Temple's bound with a proved gap for a 16-site piece of the square lattice in the Hubbard model

The sites, with one orbital each, lie on a square grid:

 1   2   3   4   5
 6   7   8   9  10  11  12
        13  14      15  16

The 21 nearest-neighbour bonds are 1–2–3–4–5, 6–7–…–12, 13–14, 15–16, 1–6, 2–7, 3–8, 4–9, 5–10, 8–13, 9–14, 11–15 and 12–16. The Hamiltonian is H = −Σ tᵢⱼhᵢⱼ + U Σ nᵢ↑nᵢ↓, where hᵢⱼ = Σσ (c†ᵢσ cⱼσ + h.c.) hops along a bond. The hopping tᵢⱼ is 0.5 on the diagonals 1–7, 2–6, 2–8, 3–7, 3–9, 4–8, 4–10, 5–9, 5–11, 7–13, 8–14, 9–13, 10–14, 10–15, 11–16 and 12–15, and 1 on the other bonds, with U = 3.

With four electrons and total spin 0, this finite lattice model has 5,440 multiplets, with energies E₀ ≤ E₁ ≤ …. We bound E₀ from both sides, using only products of the Hamiltonian with vectors.

Bounds are rounded outwards: lower ones (including Temple's ρ) down, and upper ones (the mean energies) up. Differences and percentages come from the printed numbers.

Temple's inequality says that a state with mean energy m and variance σ² gives E₀ ≥ m − σ²/(ρ − m), provided that m < ρ ≤ E₁. It follows from ⟨(H − E₀)(H − ρ)⟩ ≥ 0. A Ritz value for E₁ is an upper bound, so it can't serve as ρ. But the repulsion is positive, so no level Eⱼ falls as U grows, and at U = 0 all are known. The one-electron levels are −4.0435, −2.9733, −2.3610, −1.4078, −0.9457, 0.1277, 0.2385, 0.4774, 0.6994, 0.9199, 1.0740, 1.4549, 1.4983, 1.5776, 1.7680 and 1.8956. Listing their occupations from the lowest up, the free singlets begin:

level | occupations | energy
E₀ | 22 | −14.0336
E₁ | 211 | −13.4213
E₂ | 202 | −12.8090
E₃ | 2101 | −12.4681
E₄ | 121 | −12.3511
E₅ | 21001 | −12.0060

The free E₁ gives ρ = −13.422, but at U = 3 the best trial state has m = −13.408708, which is above it. So start from E₂ ≥ −12.809 and raise U in steps, with the start and the steps planned from the numerical low spectrum up to the final U. Eⱼ ≥ x means that at most j levels lie below x, so finding i of them in a window under x leaves at most j − i below the window, there and at all larger U. Residuals verify each value to 10⁻⁴ (0.05 s in all, without the planning).

U | known | eigenvalues found below that | conclusion
2.3 | E₂ ≥ −12.809 | −12.8124 | E₁ ≥ −12.813

So ρ = −12.813 is valid at U = 3. The trial states are Lanczos vectors grown from the free ground singlet, which has Σ⟨nᵢ↑nᵢ↓⟩ = 0.0046 + 0.0222 + 0.0171 + 0.0126 + 0.0106 + 0.0048 + 0.0300 + 0.0393 + 0.0320 + 0.0362 + 0.0380 + 0.0082 + 0.0045 + 0.0040 + 0.0161 + 0.0072 = 0.2874, and so m ≈ −14.0336 + 3×0.2874. The tridiagonal matrix begins with −13.17, −2.84, −3.41, 2.12, −3.26 on its diagonal and 1.46, 2.78, 7.18, 6.25 beside it. Lehmann's bound is Temple's for the vector of the same Krylov space that makes it highest. Widths are shares of the 0.238 that m gains in all.

Lanczos steps | m ≥ E₀ | σ² | ρ − m | Temple | width | Lehmann | width
0 | −13.171 | 2.13 | 0.358 | −19.2 | 2533% | −19.2 | 2533%
1 | −13.373 | 0.146 | 0.560 | −13.64 | 112% | −13.62 | 104%
2 | −13.389 | 0.0876 | 0.576 | −13.55 | 68% | −13.481 | 39%
3 | −13.398 | 0.0344 | 0.585 | −13.457 | 25% | −13.433 | 15%
4 | −13.4037 | 0.0204 | 0.5907 | −13.439 | 15% | −13.420 | 6.8%
6 | −13.4079 | 0.00403 | 0.5949 | −13.4147 | 2.9% | −13.4113 | 1.4%
8 | −13.408607 | 0.000526 | 0.595607 | −13.40950 | 0.38% | −13.40914 | 0.22%
10 | −13.408687 | 0.0000795 | 0.595687 | −13.40883 | 0.060% | −13.408764 | 0.032%
12 | −13.408703 | 0.0000236 | 0.595703 | −13.408743 | 0.017% | −13.408721 | 0.0076%
15 | −13.408708 | 0.0000049 | 0.595708 | −13.408717 | 0.0038% | −13.408712 | 0.0017%

Taking E₀ ≈ −13.408708, after one step the upper bound is off by 0.036 and Temple's by 0.23. The inequality allows the admixed states to sit at ρ, 0.596 above E₀, while their typical excitation energy σ²/(m − E₀) is 0.146/0.036 ≈ 4.1. The numerical E₁ ≈ −12.680 in place of ρ would narrow Temple's last bracket by a factor of 1.22. Temple's last bound is −13.408717, and Lehmann's best gives −13.408712 ≤ E₀ ≤ −13.408708. This singlet is nondegenerate, with the next at least 0.595708 higher.